Contact wells on a network of wires

(a) A network has the vertices A, B, C, wires of lengths AB = 1 and BC = 1, and one infinite lead at A. A continuous ψ on it has the energy ∫ψ′² − Σgᵢψ(i)², with g = (−1/2, −1/2, 1) at the vertices. Enclose the lowest energy E₀.
(b) As in (a), with g = (−1/2, −1/2, 3/2).
(c) As in (a), with g = (−1/2, −1/2, 2).

Bounds are rounded outwards (lower ones down, upper ones up). Gaps and percentages come from the rounded numbers as printed.

(a) At fixed values v on the wells, the least ∫(ψ′² + κ²ψ²) is κv·Mv. A stretch of length L adds coth κL to M's diagonal at both ends and −1/sinh κL between them, and a half-line adds 1. So E₀ ≥ −κ² exactly when κM − diag g ≥ 0, and as no off-diagonal entry is positive it is enough that κ(Mv)ᵢ ≥ gᵢvᵢ for one positive v. Rational e^κ makes M rational.

κ = ln 5 gives (coth, 1/sinh) = (13/12, 5/12) for L = 1. With v = (1, 1, 1),
  (5/3) ln 5 ≥ −1/2, as (Mv)₁ = 25/12 − 5/12 = 5/3
  (4/3) ln 5 ≥ −1/2, as (Mv)₂ = −5/12 + 13/6 − 5/12 = 4/3
  (2/3) ln 5 ≥ 1, as (Mv)₃ = −5/12 + 13/12 = 2/3
so E₀ ≥ −ln²5 > −2.591.

κ = ln(8/3) gives (coth, 1/sinh) = (73/55, 48/55) for L = 1. With v = (1, 2, 6),
  (32/55) ln(8/3) ≥ −1/2, as (Mv)₁ = 128/55 − 96/55 = 32/55
  −(4/5) ln(8/3) ≥ −1, as (Mv)₂ = −48/55 + 292/55 − 288/55 = −4/5
  (342/55) ln(8/3) ≥ 6, as (Mv)₃ = −96/55 + 438/55 = 342/55
so E₀ ≥ −ln²(8/3) > −0.963.

κ = ln(5/2) gives (coth, 1/sinh) = (29/21, 20/21) for L = 1. Then v = (1, 2, 6) has Mv = (10/21, −8/7, 134/21), and κv·Mv = (10/21 − 16/7 + 268/7) ln(5/2) < −1/2 − 2 + 36 = Σgv². So E₀ ≤ −ln²(5/2) < −0.839.

So −0.963 ≤ E₀ ≤ −0.839, a gap of 14% of |E₀|. Numerically (uncertified) E₀ ≈ −0.8652. On the same scale the lower bounds −2.591 and −0.963 miss it by 199% and 11%, and the upper by 3.0%.

(b) κ = ln 8 gives (coth, 1/sinh) = (65/63, 16/63) for L = 1. With v = (1, 1, 1),
  (16/9) ln 8 ≥ −1/2, as (Mv)₁ = 128/63 − 16/63 = 16/9
  (14/9) ln 8 ≥ −1/2, as (Mv)₂ = −16/63 + 130/63 − 16/63 = 14/9
  (7/9) ln 8 ≥ 3/2, as (Mv)₃ = −16/63 + 65/63 = 7/9
so E₀ ≥ −ln²8 > −4.33.

κ = ln(9/2) gives (coth, 1/sinh) = (85/77, 36/77) for L = 1. With v = (1, 2, 9),
  (90/77) ln(9/2) ≥ −1/2, as (Mv)₁ = 162/77 − 72/77 = 90/77
  −(20/77) ln(9/2) ≥ −1, as (Mv)₂ = −36/77 + 340/77 − 324/77 = −20/77
  9 ln(9/2) ≥ 27/2, as (Mv)₃ = −72/77 + 765/77 = 9
so E₀ ≥ −ln²(9/2) > −2.27.

κ = ln 4 gives (coth, 1/sinh) = (17/15, 8/15) for L = 1. Then v = (0, 1, 3) has Mv = (−8/15, 2/3, 43/15), and κv·Mv = (2/3 + 43/5) ln 4 < −1/2 + 27/2 = Σgv². So E₀ ≤ −ln²4 < −1.92.

So −2.27 ≤ E₀ ≤ −1.92, a gap of 16% of |E₀|. Numerically (uncertified) E₀ ≈ −2.181. On the same scale the lower bounds −4.33 and −2.27 miss it by 99% and 4.1%, and the upper by 12%.

(c) κ = ln 12 gives (coth, 1/sinh) = (145/143, 24/143) for L = 1. With v = (1, 1, 1),
  (24/13) ln 12 ≥ −1/2, as (Mv)₁ = 288/143 − 24/143 = 24/13
  (22/13) ln 12 ≥ −1/2, as (Mv)₂ = −24/143 + 290/143 − 24/143 = 22/13
  (11/13) ln 12 ≥ 2, as (Mv)₃ = −24/143 + 145/143 = 11/13
so E₀ ≥ −ln²12 > −6.18.

κ = ln 8 gives (coth, 1/sinh) = (65/63, 16/63) for L = 1. With v = (1, 1, 4),
  (16/9) ln 8 ≥ −1/2, as (Mv)₁ = 128/63 − 16/63 = 16/9
  (50/63) ln 8 ≥ −1/2, as (Mv)₂ = −16/63 + 130/63 − 64/63 = 50/63
  (244/63) ln 8 ≥ 8, as (Mv)₃ = −16/63 + 260/63 = 244/63
so E₀ ≥ −ln²8 > −4.33.

κ = ln 7 gives (coth, 1/sinh) = (25/24, 7/24) for L = 1. Then v = (0, 1, 5) has Mv = (−7/24, 5/8, 59/12), and κv·Mv = (5/8 + 295/12) ln 7 < −1/2 + 50 = Σgv². So E₀ ≤ −ln²7 < −3.78.

So −4.33 ≤ E₀ ≤ −3.78, a gap of 14% of |E₀|. Numerically (uncertified) E₀ ≈ −3.966. On the same scale the lower bounds −6.18 and −4.33 miss it by 56% and 9.2%, and the upper by 4.7%.